SU(2) electrons at fillings 1/3, 9/10 and 5/3 of a Landau level that is 90% n = 1 and 10% n = 0, between two metal gates

Electrons with two degenerate flavours on the infinite plane are confined to a Landau level that is 90% n = 1 and 10% n = 0, with ν particles per flux quantum. Lengths are in magnetic lengths ℓ, and energies in e²/ℓ. Metal planes lie at distance 0.5 on both sides. The pair potential is v(r) = Σⱼ (−1)ʲ/√(r² + j²), summed over all integers j, with transform v̂(k) = 2π tanh(0.5k)/k. The level's form factor is F = 1 − (9/20)x, with x = k². We bound ε, the least interaction energy per particle less the uniform mean field, over all flavour states, in this projected model.

Bounds are rounded outwards: lower ones and their terms down, and upper ones (the trial states' energies) up. Gaps and percentages come from the printed numbers.

The guiding centres Rⱼ have a structure factor s = ⟨|Σⱼ exp(ik·Rⱼ)|²⟩/N ≥ 0, averaged over angles and without the mean density's peak. Write x = k² and [f] = ∫s f exp(−x/2) dx. A particle has on average aₘ = 2ν − 2(−1)ᵐ + [Lₘ] ≥ 0 partners of relative angular momentum m, with Laguerre's Lₘ(x). Swapping a pair's flavours gives −(−1)ᵐ, so the SU(2) generators' structure factor, also nonnegative, has moments [Lₘ]′ = 3 − (3/2)aₘ for even m and −3 + (1/2)aₘ for odd m. Pairs of holes can't be negative in number either, so aₘ ≥ 12 − 12/ν for odd m and 4 − 4/ν for even m. With U = (1 − (9/20)x)² v̂/(4π), ε = ε₀ + [U]/2, where ε₀ = −½∫U exp(−x/2) dx = −0.154013, rounded down. Since s ≥ 0, any W ≤ U has [W] ≤ [U], and any Y ≥ 0 has [Y] ≥ 0. A certificate is a W whose moment the constraints bound from below. Interval arithmetic proves each inequality for all x > 0.

ν = 1/3.
W = 0.0935L₀ + 0.021L₁ + 0.07L₂ + 0.007L₃ = 0.1915 − 0.182x + 0.091x²/2 − 0.007x³/6 ≤ U
Y = 0.001L₀ ≥ 0

x | 0.5 | 1 | 2.5 | 4 | 7 | 9.5 | 15
U | 0.1442 | 0.0699 | 0.0033 | 0.1219 | 0.7578 | 1.587 | 4.094
W | 0.1117 | 0.0538 | 0.0026 | 0.1168 | 0.7468 | 1.569 | 3.762
Y | 0.0010 | 0.0010 | 0.0010 | 0.0010 | 0.0010 | 0.0010 | 0.0010

So [W] − [Y]′ = 0.268 − 0.383ν + 0.095a₀ + 0.021a₁ + 0.07a₂ + 0.007a₃, and ε ≥ −0.15402 + 0.07016 = −0.08386.

ν = 9/10.
W = 0.04588L₀ − 0.000005L₁ + 0.049055L₂ − 0.000005L₃ − 0.000015L₄ + 0.000255L₅ = 0.095165 − 0.099305x + 0.0515x²/2 − 0.002485x³/6 + 0.00126x⁴/24 − 0.000255x⁵/120 ≤ U
Y = 0.00002L₀ − 0.00001L₁ + 0.00001L₂ − 0.00001L₃ + 0.00001L₄ − 0.00001L₅ = 0.00001 + 0.00003x − 0.00006x²/2 + 0.00007x³/6 − 0.00004x⁴/24 + 0.00001x⁵/120 ≥ 0

x | 0.5 | 1 | 1.4 | 2.5 | 4 | 7.4 | 10 | 16.9
U | 0.1442 | 0.0699 | 0.0307 | 0.0033 | 0.1219 | 0.8745 | 1.780 | 5.135
W | 0.0519 | 0.0212 | 0.0057 | 0.0032 | 0.0947 | 0.7128 | 1.575 | 5.125
Y | 0.00002 | 0.00002 | 0.00002 | 0.00002 | 0.0001 | 0.0002 | 0.0006 | 0.0272

So [W] − [Y]′ = 0.18914 − 0.19033ν + 0.04591a₀ + 0.04907a₂ + 0.00026a₅, and ε ≥ −0.15402 + 0.00892 = −0.14510.

ν = 5/3. Use the first certificate again.

So [W] − [Y]′ ≥ 0.028066 + 0.095(a₀ − 8/5) + 0.021(a₁ − 24/5) + 0.07(a₂ − 8/5) + 0.007(a₃ − 24/5), and ε ≥ −0.154013 + 0.014033 = −0.139980.

Upper bounds come from Hartree–Fock states with full flavours and one partly filled. Uniform occupation f of a flavour gives its particles fε₀. Three crystals that converged poorly are left out.

State | ν = 1/3 | ν = 9/10 | ν = 5/3
uniform occupation | −0.0513 | −0.1386 | −0.13347
stripes | −0.0660 (period 4.4) | −0.1395 (period 5) | −0.13641 (period 4.4)
triangular Wigner crystal | −0.0693 | −0.1396 (of holes) | −0.13707 (of holes)
triangular crystal of 2-particle bubbles | −0.0622 | – | −0.13566 (of holes)

Optimized lower bounds follow, first from the pair constraints up to a given m, and last with one group of them left out.

Constraints | ν = 1/3 | ν = 9/10 | ν = 5/3 | Time
s ≥ 0 alone | −0.1541 | −0.1541 | −0.15402 | –
m ≤ 1 | −0.1541 | −0.1541 | −0.15402 | 0.04 s
m ≤ 3 | −0.0812 | −0.1475 | −0.13945 | 0.06 s
m ≤ 5 | −0.0812 | −0.1451 | −0.13945 | 0.06 s
m ≤ 7 | −0.0812 | −0.1451 | −0.13945 | 0.08 s
m ≤ 11 | −0.0809 | −0.1450 | −0.13939 | 0.2 s
m ≤ 15 | −0.0809 | −0.1450 | −0.13939 | 0.2 s
m ≤ 19 | −0.0809 | −0.1450 | −0.13938 | 0.3 s
m ≤ 19 without aₘ ≥ 0 | −0.1541 | −0.1541 | −0.13938 | –
m ≤ 19 without the flavour channel | −0.0809 | −0.1450 | −0.13938 | –
m ≤ 19 without hole pairs | – | – | −0.15402 | –

With gaps relative to the best trial energy:
At ν = 1/3, −0.0809 ≤ ε ≤ −0.0693 (17%); at maximal polarization, the pair constraints of the one partly filled flavour give ε ≥ −0.0794.
At ν = 9/10, −0.1450 ≤ ε ≤ −0.1396 (3.9%); at maximal polarization, the pair constraints of the one partly filled flavour give ε ≥ −0.1397.
At ν = 5/3, −0.13938 ≤ ε ≤ −0.13707 (1.7%); at maximal polarization, the pair constraints of the one partly filled flavour give ε ≥ −0.13909.

The first amplitudes at the relaxations' optima are uncertified, and 0 means under 0.0005.

m | 0 | 1 | 2 | 3 | 4 | 5 | 6 | 7
pseudopotential Vₘ | 0.120 | 0.0355 | 0.0796 | 0.0118 | 0.00262 | 0.000683 | 0.000198 | 0.0000626
ν = 1/3: aₘ with pair constraints | 0 | 0 | 0 | 0 | 0.49 | 5.37 | 0.10 | 0
in the best trial state | 0 | 0.28 | 0 | 1.40 | 0 | 2.08 | 0 | 1.51
ν = 9/10: aₘ with pair constraints | 0 | 3.44 | 0 | 2.46 | 3.19 | 0 | 1.66 | 5.05
in the best trial state | 0 | 3.56 | 0 | 3.56 | 0 | 3.56 | 0 | 3.56
ν = 5/3: aₘ with pair constraints | 1.60 | 4.80 | 1.60 | 4.80 | 1.70 | 5.87 | 1.62 | 4.80